Delsarte–Yudin bounds for 24 pure states on ℂP² with the Riesz repulsion 1/r⁶

N = 24 pure states of a system with 3 levels act as classical particles. Unit vectors x and y have the distance r = √(1 − |⟨x,y⟩|²). The energy E sums 1/r⁶ over all 276 pairs, and E₀ is its minimum.

Bounds are rounded outwards (lower ones down, upper ones up). Gaps come from the printed bounds, and shares of the gap are rounded so that they add up.

With t = |⟨x,y⟩|², a pair has f(t) = 1/(1 − t)³. The zonal polynomials of ℂP² are P₁ = (3t − 1)/2, P₂ = (10t² − 8t + 1)/3, P₃ = (35t³ − 45t² + 15t − 1)/4, P₄ = (126t⁴ − 224t³ + 126t² − 24t + 1)/5, … By the addition theorem, each structure factor S_k = 1 + (1/12) Σ_pairs P_k(t) is a sum of squares. For h = Σ c_k P_k,
E = 288 c₀ − 12 h(1) + Σ_pairs (f − h) + 12 Σ_(k≥1) c_k S_k,
so E₀ ≥ 288 c₀ − 12 h(1) if h ≤ f and c₁, c₂, … ≥ 0.

Where should h touch f? The uniform moments are ⟨t^j⟩ = 1/3, 1/6, 1/10, 1/15, … If S₁ to S_m vanished, a particle's 23 partners would have Σ t^j = 24⟨t^j⟩ − 1 = 7, 3, 7/5, 3/5, … up to j = m. Rule m, the Gauss or Radau quadrature for these sums, puts w partners at each root t of a polynomial. As f's derivatives are nonnegative, its Hermite interpolant there is an h ≤ f. Each has c_k ≥ 0, and proves E₀ ≥ 12 Σ w f. The last column is the rule's own 1 + Σ w P_(m+1)(t), which no real configuration can make negative. All entries are calculated from the unrounded t and w.
m | polynomial | t (w) | f(t) | lower bound | S_(m+1)
1 | 23t − 7 | 7/23 (23) | 2.970 | 819 | −2.9
2 | t(7t − 3) | 0 (6.67), 3/7 (16.33) | 1.000, 5.359 | 1130 | −1.0
3 | 25t² − 14t + 1 | 0.084 (10.07), 0.476 (12.93) | 1.301, 6.949 | 1235.3 | 1.6
At m = 4, the rule has a root outside (0, 1). Rule 3 has S₅ = 2.1, S₆ = −0.31, S₇ = 1.1, S₈ = 1.4, S₉ = 1.0.

For an explicit h of degree 3, round the nodes to 0.1, 0.1, 0.5, 0.5 (doubled where h is tangent). Calculated unrounded and shown to 3 decimals, f's divided differences are
order 0: 1.372, 1.372, 8, 8
order 1: 4.572, 16.571, 48
order 2: 29.995, 78.573
order 3: 121.445
h = 1.372 + 4.572(t − 0.1) + 29.995(t − 0.1)² + 121.445(t − 0.1)²(t − 0.5)
= 0.607 + 11.932t − 55.016t² + 121.445t³
= 7.56 + 27.191 P₁ + 30.338 P₂ + 13.879 P₃.
Here f − h = (t − 0.1)²(t − 0.5)² f⁽⁴⁾(ξ)/24 ≥ 0, h(1) = 78.968 and E₀ ≥ 1229.

Rule 3 violates S₆ ≥ 0. Linear programs go further, with h ≤ f proved in interval arithmetic.
degree | k > 3 held at S_k ≈ 0 | nearest shells t (w) with w ≥ 0.01, uncertified | lower bound | next S_k ≤ −0.002 (k ≤ 16) | seconds
6 | 6 | 0 (1.06), 0.099 (9.22), 0.478 (12.72) | 1238.5 | – | 0.03

The best of 1000 numerical descents has, numerically, 5 kinds of site (6 + 6 + 6 + 3 + 3), with t from 0.0004 to 0.551. Its verified energy gives 1238.5 ≤ E₀ ≤ 1273.7. Relative to the upper bound, the gap is 36% at degree 1, 11% at 2, 3.0% at 3 and 2.8% at 6.

Of the remaining gap of 35.2, Σ (f − h) supplies 61.4% (all shares are uncertified, and from unrounded values). Here the trial's pairs are assigned to the relaxed optimum's nearest shell in t:
r | partners, relaxed | partners, trial | share of gap
0.722 | 12.7 | 12 | 44.9%
0.949 | 9.22 | 7.5 | 15.4%
1.000 | 1.06 | 3.5 | 1.1%
The S_k supply 38.6%. Forbidding P_k at degree 6 adds the last column to the relative gap. A 0 means zero within the solvers' tolerance.
k | c_k | relaxed S_k | trial S_k | share of gap | loss
1 | 25.0 | 0 | 6.8×10⁻⁵ | under 0.1% | 70%
2 | 26.7 | 0 | 0.0062 | 5.7% | 30%
3 | 11.2 | 0 | 0.022 | 8.6% | 8.1%
4 | 0 | 1.7 | 1.9 | 0% | 0
5 | 0 | 1.9 | 1.3 | 0% | 0
6 | 0.946 | 0 | 0.75 | 24.3% | 0.25%

No slack term can exceed the gap, so a ground state has every r ≥ 0.5 (by interval bounds on the last f − h; the trial's least is 0.670) and S₁ ≤ 35.2/(12c₁) ≤ 0.12.